Bounds on ground-state correlations in the Hubbard model with correlated hopping on the face-centred cubic lattice at n = 8/5

Spin-½ electrons move on an infinite three-dimensional lattice. The bond vectors, in the lattice basis, are (1,0,0), (0,1,0), (0,0,1), (1,0,−1), (1,−1,0), (0,1,−1). Each site has twelve bonds.

  H = Σ_bonds [−t T_ij + κ(X_ij + X_ji)] + Σ_sites U d_i,

with T_ij = Σ_σ (c†_iσ c_jσ + h.c.), n_i = n_i↑ + n_i↓, d_i = n_i↑ n_i↓ and X_ij = Σ_σ (c†_iσ c_jσ + h.c.) n_i,−σ. Here t = 1, κ = 0.6 and U = 8. There are n = 8/5 electrons per site, and e is the ground-state energy per site. What can be proved about ⟨d(000)⟩ and ⟨T(000,010)⟩ and about other local means, in any ground state averaged over the translations and point symmetries of H? Sites are named by position, so 100 is the site at (1,0,0).

Bounds and proved ranges are rounded outwards (lower ends down, upper ends up), and a tiny safety margin can shift even round values. Percentages and ratios come from the printed numbers.

Averaging also over spin rotations changes none of the means bounded here. The state's expectation values (moments) have the given density, and obey four more kinds of constraint. Minimizing and maximizing a mean over all symmetric moments that do so is a semidefinite program, whose dual certifies the range.

Positivity: ⟨O†O⟩ ≥ 0 for every O on one bond, and for all linear combinations of the following. Operators are taken from windows: those of radius 0 and 1, counted in bonds, around the sites 001 010 011 100 101 110 hold 6 and 38 sites. The largest supplies c_i; b_i. That of radius 0 supplies S_i; {n_i, n_i²}; c_i c_i; c†_i c_j; c_i c_j; ñ_i c_j; S_i c_j; c†_i c_j c_j; S_i S_j; S_i c_l; ñ_i c_l. Here a pair i, j is a bond; l is two bonds from i; ñ_i = n_i − 1; b_iσ = (2n_i,−σ − 1)c_iσ; S is the spin. Adjoints and all spin components are included. Positivity is also imposed for all O on the sites 000 001 010 100. These involve 294 moments and give e ≥ 4.206.

Energy: a ground state lies below every trial state. Uncorrelated sites, filled at random so as to minimize just the on-site terms, have energy 4.8. A Hartree–Fock state (local spins up to 0.20, a net spin of 0.20 per site) gives e ≤ 4.529. Separate rods holding 13/24 of the bonds, in matrix-product states of bond dimension 120, give e ≤ 4.496. So the moments' energy is held below 4.496.

Stationarity: ⟨[H, O]⟩ = 0 for every number-conserving O. A search among O of low degree gave one independent equation with no new moments, raising the bound to 4.209.

Stability: the state is a ground state of H − μN for some chemical potential μ, so ⟨O†[H − μN, O]⟩ ≥ 0. This is imposed for linear combinations of one-site operators from the window of radius 0. Since μ is unknown, they have to conserve N. For Hermitian O it is the sum rule ⟨[O, [H, O]]⟩ ≥ 0, and with Y_ij = Σ_σ (c†_iσ c_jσ + h.c.)(n_i,−σ − n_j,−σ)²:
  O = d(000) gives −2.4⟨X(000,001)⟩ + 3.6⟨Y(000,001)⟩ ≥ 0;
  O = n(000) gives 12⟨T(000,001)⟩ − 14.4⟨X(000,001)⟩ ≥ 0.

The table has the proved ranges as constraints are added, and then as some are weakened again.
constraints | ⟨d(000)⟩ | ⟨T(000,010)⟩ | seconds
single bonds and energy | 0.599 to 0.758 | −0.801 to 0.801 | <0.1
positivity and energy | 0.599 to 0.682 | −0.390 to 0.157 | 10
+ stationarity | 0.599 to 0.677 | −0.366 to 0.121 | 10
+ stability | 0.599 to 0.677 | −0.360 to 0.121 | 10
all four, with the mean-field ceiling 4.529 | 0.599 to 0.681 | −0.362 to 0.138 | 8
no energy ceiling | 0.599 to 0.801 | −0.366 to 0.265 | 9
no energy ceiling and no stability | 0.599 to 0.801 | −0.420 to 0.267 | 7
For ⟨d(000)⟩, stationarity narrows the range by 6.0%. With no ceiling it is 2.6 times as wide. For ⟨T(000,010)⟩, stationarity narrows the range by 11%, and stability then narrows it by 1.2%. With no ceiling it is 1.3 times as wide, and there stability cuts 8.2% of the range.

With all constraints, and P_ij = c†_i↑ c†_i↓ c_j↓ c_j↑ + h.c., the proved ranges are these, beside uncertified values.
mean | bonds apart | proved range | best trial state | mean field
⟨d(000)⟩ | 0 | 0.599 to 0.677 | 0.605 | 0.600
⟨T(000,010)⟩ | 1 | −0.360 to 0.121 | −0.164 | −0.227
⟨T(001,110)⟩ | 2 | −0.529 to 0.423 | −0.043 | 0.055
⟨S(000)·S(010)⟩ | 1 | −0.092 to 0.063 | −0.018 | 0.037
⟨S(001)·S(110)⟩ | 2 | −0.255 to 0.090 | −0.002 | 0.040
⟨n(000) n(010)⟩ | 1 | 2.469 to 2.777 | 2.545 | 2.547
⟨n(001) n(110)⟩ | 2 | 2.399 to 2.841 | 2.558 | 2.559
⟨P(000,010)⟩ | 1 | −0.037 to 0.098 | 0.003 | 0.000

The sign of the spin correlation is left open for ⟨S(000)·S(010)⟩ and ⟨S(001)·S(110)⟩. The ranges exclude none of the mean-field values. The energy itself is known to 94% of the 0.304 gained over the uncorrelated sites: 4.209 ≤ e ≤ 4.496.